Ising model on the square-kagome lattice, with J₁, J₂, J₃, J₅ and J₆

The infinite square-kagome lattice has sites (−1,−1), (1,−1), (−1,1), (1,1) of type A and (3,0), (0,3) of type B, repeated with periods (6,0) and (0,6), with metric R² = x² + y². Each site has a spin σ = ±1, and H = Σ J σᵢσⱼ, counting each pair once, with couplings labelled by symmetry class.

class | R² | example | pairs per site
1 | 4 | (−1,1) to (1,1), A–A | 2/3
2 | 5 | (1,1) to (3,0), A–B | 4/3
3 | 8 | (−1,−1) to (1,1), A–A | 1/3
5 | 17 | (1,1) to (−3,0), A–B | 4/3
6 | 18 | (3,0) to (0,3), B–B | 2/3

Bound the ground-state energy per site, E₀, for (J₁, J₂, J₃, J₅, J₆) = (6, −6, 1, 3, −1), (10, 2, 9, −10, −9), (3, 2, 1, 1, −1), (5, −3, 1, 1, 1) and (−8, −3, −3, 1, 4).

With spatial averages C = ⟨σᵢσⱼ⟩, the energy per site is E = (2/3)J₁C₁ + (4/3)J₂C₂ + (1/3)J₃C₃ + (4/3)J₅C₅ + (2/3)J₆C₆. An inequality that holds in every state of a small cluster can be averaged over all the cluster's symmetry images. That makes it a linear constraint on these moments in any configuration, periodic or not. Below, a, b, c, … are the values on a cluster's sites, in order, and brackets give the classes of their pairs. Each step adds a constraint that the last optimum violates, and minimizes E again. The steps were picked from a wider search, with the final certificate known.

For (6, −6, 1, 3, −1), E = 4C₁ − 8C₂ + (1/3)C₃ + 4C₅ − (2/3)C₆. Term by term, E ≥ −17 at the moments (C₁, C₂, C₃, C₅, C₆) = (−1, 1, −1, −1, 1).
On the triangle a (1,−1), b (3,0), c (1,1) [ac in class 1; ab, bc in 2], ⟨(a−b+c)²⟩ = 3 + 2C₁ − 4C₂ ≥ 1, as the sum is odd, so L₁ = 1 + C₁ − 2C₂ ≥ 0. It was −2 at the last optimum; now linear programming gives E ≥ −9 at (−1, 0, −1, −1, 1).
On the triangle a (−3,0), b (1,1), c (0,3) [bc in 2; ab in 5; ac in 6], (a+b−c)² ≥ 1 gives L₂ = 1 − C₂ + C₅ − C₆ ≥ 0. It was −1; now E ≥ −25/3 at (−1, 0, −1, −1, 0).
On (1,−1), (−3,0), (1,1) [ac in 1; ab, bc in 5], (a+b+c)² ≥ 1 gives L₃ = 1 + C₁ + 2C₅ ≥ 0. It was −2; now E ≥ −23/3 at (1, 1, −1, −1, −1).
On (3,0), (−1,1), (1,1) [bc in 1; ac in 2; ab in 5], (a+b−c)² ≥ 1 gives L₄ = 1 − C₁ − C₂ + C₅ ≥ 0. It was −2; now E ≥ −19/3 at (0, 1/2, −1, −1/2, 0).
The certificate is E + 19/3 = (10/3)L₁ + (2/3)L₂ + (4/3)L₃ + (2/3)L₄ + (1/3)(1 + C₃), in which no term is negative. From above, a search of periodic cells suggests σ = −1 only where 3x − y ≡ 2, 4, 9 mod 12 (12-site cell). Per cell 4 of 8, 4 of 16, 4 of 4, 12 of 16 and 4 of 8 pairs are antiparallel, which matches the optimum, so E₀ = −19/3.
Relative to the ordering energy (a uniformly random configuration’s energy minus this one’s), 19/3, the gap went 168%, 42%, 32%, 21%, 0, and dropping one constraint reopens it to 95% (L₁), 11% (L₂), 32% (L₃) or 21% (L₄). In this structure (0,3) and (0,9) and their periodic copies can each change at no cost, and no two share a term, so the residual entropy is at least (1/6) ln 2 per site.

For (10, 2, 9, −10, −9), E = (20/3)C₁ + (8/3)C₂ + 3C₃ − (40/3)C₅ − 6C₆. With L₁ to L₄, E ≥ −95/3 at (−1, −1, −1, 1, 1).
On the sites of L₃, (a−b+c)² ≥ 1 gives L₅ = 1 + C₁ − 2C₅ ≥ 0. It was −2; now E ≥ −55/3 at (−1, −1, −1, 0, 1).
On the sites of L₂, (b+c−a)² ≥ 1 gives L₆ = 1 + C₂ − C₅ − C₆ ≥ 0. It was −1; now E ≥ −47/3 at (−1, 0, −1, 0, 1).
On (1,−1), (−1,1), (1,1) [ac, bc in 1; ab in 3], (a+b+c)² ≥ 1 gives L₇ = 1 + 2C₁ + C₃ ≥ 0. It was −2; now E ≥ −43/3 at (0, 1/2, −1, 1/2, 1).
On (−1,−1), (3,0), (1,1) [bc in 2; ac in 3; ab in 5], (a−b+c)² ≥ 1 gives L₈ = 1 − C₂ + C₃ − C₅ ≥ 0. It was −1; now E ≥ −115/9 at (−1/3, 1/3, −1/3, 1/3, 1).
On a (−1,−1), b (1,−1), c (3,0), d (−1,1), e (1,1) [ab, ad, be, de in 1; bc, ce in 2; ae, bd in 3; ac, cd in 5], ⟨(a+b−c+d+e)²⟩ = 5 + 8C₁ − 4C₂ + 4C₃ − 4C₅ ≥ 1, so L₉ = 1 + 2C₁ − C₂ + C₃ − C₅ ≥ 0. It was −2/3; now E ≥ −34/3 at (0, 1/2, 0, 1/2, 1).
The certificate is E + 34/3 = (7/3)L₅ + (17/3)L₆ + (5/6)L₈ + (13/6)L₉ + (1/3)(1 − C₆). Take σ = −1 only where x − y ≡ 2 mod 3 (6-site cell). Per cell 2 of 4, 2 of 8, 1 of 2, 2 of 8 and 0 of 4 pairs are antiparallel, which matches the optimum, so E₀ = −34/3.
Relative to the ordering energy, 34/3, the gap went 179%, 62%, 38%, 26%, 13%, 0, and dropping one constraint reopens it to 21% (L₅), 62% (L₆), 15% (L₈) or 13% (L₉). For general couplings the multipliers are (−2J₂ − J₃ − 2J₅)/3 on L₅, (4J₂ + J₃)/3 on L₆, (J₃ − 2J₁ − 2J₂ − 2J₅)/6 on L₈, (2J₁ + 2J₂ + J₃ + 2J₅)/6 on L₉ and (−4J₂ − J₃ − 2J₆)/3 on (1 − C₆). Varying J₅ alone, the proof holds for −33/2 ≤ J₅ ≤ −15/2. Below −33/2 the structure is beaten by σ = +1 everywhere, with moments (1, 1, 1, 1, 1). Above −15/2 it is beaten by σ = −1 only where x + y ≡ 1, 2 mod 3 (6-site cell), with moments (−1, 0, 1, 0, 1).

For (3, 2, 1, 1, −1), E = 2C₁ + (8/3)C₂ + (1/3)C₃ + (4/3)C₅ − (2/3)C₆. With L₁ to L₉, E ≥ −13/3 at (−1, −1, 1, 0, 0).
On the sites of L₁, (a+b+c)² ≥ 1 gives L₁₀ = 1 + C₁ + 2C₂ ≥ 0. It was −2; now E ≥ −3 at (0, −1/2, −1, −1/2, 1).
On the sites of L₈, (a+b+c)² ≥ 1 gives L₁₁ = 1 + C₂ + C₃ + C₅ ≥ 0. It was −1; now E ≥ −25/9 at (−1/3, −1/3, −1/3, −1/3, 1).
On the sites of L₉, ⟨(a+b+c+d+e)²⟩ = 5 + 8C₁ + 4C₂ + 4C₃ + 4C₅ ≥ 1, so L₁₂ = 1 + 2C₁ + C₂ + C₃ + C₅ ≥ 0. It was −2/3; now E ≥ −8/3 at (0, −1/2, 0, −1/2, 1).
The certificate is E + 8/3 = (1/2)L₃ + (7/6)L₁₀ + (1/6)L₁₁ + (1/6)L₁₂ + (2/3)(1 − C₆). Take σ = −1 only where x − y ≡ 3, 4 mod 6 (6-site cell). Per cell 2 of 4, 6 of 8, 1 of 2, 6 of 8 and 0 of 4 pairs are antiparallel, which matches the optimum, so E₀ = −8/3.
Relative to the ordering energy, 8/3, the gap went 63%, 13%, 4.2%, 0, and dropping one constraint reopens it to 6.3% (L₃), 38% (L₁₀), 13% (L₁₁) or 4.2% (L₁₂). For general couplings the multipliers are (4J₅ − J₃)/6 on L₃, (4J₂ − J₃)/6 on L₁₀, (2J₂ + J₃ + 2J₅ − 2J₁)/6 on L₁₁, (2J₁ − 2J₂ + J₃ − 2J₅)/6 on L₁₂ and −2J₆/3 on (1 − C₆). Varying J₆ alone, the proof holds for J₆ ≤ 0.

For (5, −3, 1, 1, 1), E = (10/3)C₁ − 4C₂ + (1/3)C₃ + (4/3)C₅ + (2/3)C₆. With L₁ to L₁₂, E ≥ −11/3 at (−1, 0, 1, 0, −1).
The certificate is E + 11/3 = 2L₁ + (2/3)L₃ + (1/3)L₇ + (2/3)(1 + C₆). Take σ = −1 only where 2x + y ≡ 3 mod 6 (6-site cell). Per cell 4 of 4, 4 of 8, 0 of 2, 4 of 8 and 4 of 4 pairs are antiparallel, which matches the optimum, so E₀ = −11/3.
Relative to the ordering energy, 11/3, dropping one constraint reopens the gap to 80% (L₁) or 22% (L₃). Dropping just L₇ costs nothing. For general couplings the multipliers are −2J₂/3 on L₁, 2J₅/3 on L₃, J₃/3 on L₇, (2J₁ + 2J₂ − 2J₃ − 2J₅)/3 on (1 + C₁) and 2J₆/3 on (1 + C₆). Varying J₅ alone, the proof holds for 0 ≤ J₅ ≤ 1.

For (−8, −3, −3, 1, 4), E = −(16/3)C₁ − 4C₂ − C₃ + (4/3)C₅ + (8/3)C₆. With L₁ to L₁₂, E ≥ −35/3 at (1, 1, 1, 1, −1).
On (0,−3), (−3,0), (1,1) [ac, bc in 5; ab in 6], (a+b−c)² ≥ 1 gives L₁₃ = 1 − 2C₅ + C₆ ≥ 0. It was −2; now E ≥ −9 at (1, 0, 1, 0, −1).
The certificate is E + 9 = 4L₄ + (4/3)L₁₃ + (4/3)(1 − C₁) + (1 − C₃) + (4/3)(1 + C₆). Take σ = +1 only where y ≡ 0 mod 2 (6-site cell). Per cell 0 of 4, 4 of 8, 0 of 2, 4 of 8 and 4 of 4 pairs are antiparallel, which matches the optimum, so E₀ = −9.
Relative to the ordering energy, 9, the gap went 30%, 0, and dropping one constraint reopens it to 59% (L₄) or 30% (L₁₃). As C₂ = −L₄ − (1/2)L₁₃ + (1 − C₁) + (1/2)(1 + C₆), any configuration within ε of E₀ has −(3/8)ε ≤ C₂ ≤ (3/4)ε.

The searches whose results were kept took 0.01 s, with candidate clusters and inequalities already listed.